Glauber dynamics of a lattice gas on the square lattice

Every site of the square lattice (each site has 4 neighbours) has a particle (●) or none (○). A configuration's weight has a factor 1/4 per bond with both ends occupied and 3 per particle. At rate 1 each site is redrawn given the rest. Bound the generator's least nonzero decay rate Δ, for all large periodic systems whose sides are multiples of 6 cells.

All bounds and ranges are rounded outwards (lower limits down, upper ones up). The percentage width comes from the printed bounds.

Dobrushin's bound. A one-site difference between two coupled copies heals at rate 1. It spreads to a neighbour no faster than its influence, the total variation by which it changes that neighbour's law. So Δ ≥ 1 − Σ influence. Throughout, outside neighbours are treated as independent, even if shared or adjacent, which only adds cases. A site's law, as one neighbour (the partner) changes, with one row for each value of its odds:
other neighbours | odds ●:○ without the partner | P(●) if the partner is ●, ○ | influence
●●● | 3:64 | 3/259, 3/67 | 576/17353
●●○ | 3:16 | 3/67, 3/19 | 144/1273
●○○ | 3:4 | 3/19, 3/7 | 36/133
○○○ | 3:1 | 3/7, 3/4 | 9/28
Here 1 − (4·9/28) is −2/7, so it fails.

Pairs. Minus the generator is a sum H of projectors hₓ = 1 − (conditional average over site x), which commute unless adjacent, so H² ≥ H + Σ{h,h′} over bonds. Also {h,h′} ≥ −c(h + h′), with c the two sites' maximal correlation given the rest. The largest distinct values:
their odds without each other | joint weights | c²
3:1, 3:1 | [[9,12], [12,4]] | 108²/(21·16·21·16) = 81/784
So the largest c equals the largest influence, and this gains nothing on Dobrushin.

Clusters. A semidefinite program shares the products in H² among the bonds and the connected sets of k sites, so that each set's Σb{h,h′} + Σah is ≥ 0 for every boundary. Then Δ ≥ 1 − Σa, summed over the sets that contain a site.
k | shapes | boundary cases | Δ ≥ (each a constant) | Δ ≥ (each a depends on the neighbours) | unknowns in the latter | seconds
2 | 1 | 10 | fails (≈ −0.29) | fails (≈ −0.044) | 8 | 0.03
3 | 1 | 40 | fails (≈ −0.22) | fails (≈ −0.0029) | 27 | 0.1
4 | 3 | 149 | fails (≈ −0.094) | 0.0186 | 61 | 2
5 | 4 | 663 | fails (≈ −0.023) | 0.0366 | 153 | 57
Without the positive products of non-neighbours, k = 5 gives 0.00108.

Upper bound. Δ ≤ ⟨H²⟩/⟨H⟩ for any test function. Take Σεₓuₓ, with u = 1, 0 on ●, ○ and ε alternating in sign. With dₓ = hₓuₓ, the ratio is 1 + 2Σ_bonds Re(ε*ε′)⟨dd′⟩/Σ_sites |ε|²⟨d²⟩. Each average lies between its extremes over all boundary conditions of a surrounding patch:
patch | ⟨d²⟩ | ⟨dd′⟩ | Δ ≤
8 sites (0.01 s) | 0.077 to 0.202 | 0.019 to 0.0638 | 0.624
10 sites (0.01 s) | 0.08 to 0.197 | 0.0196 to 0.0599 | 0.603
14 sites (0.02 s) | 0.084 to 0.194 | 0.0208 to 0.0527 | 0.572
20 sites (0.7 s) | 0.105 to 0.192 | 0.0224 to 0.0449 | 0.534
Per cell, the last is 1 + (−4·0.0224)/(0.192). So 0.0366 ≤ Δ ≤ 0.534, a width of 93% of the upper bound.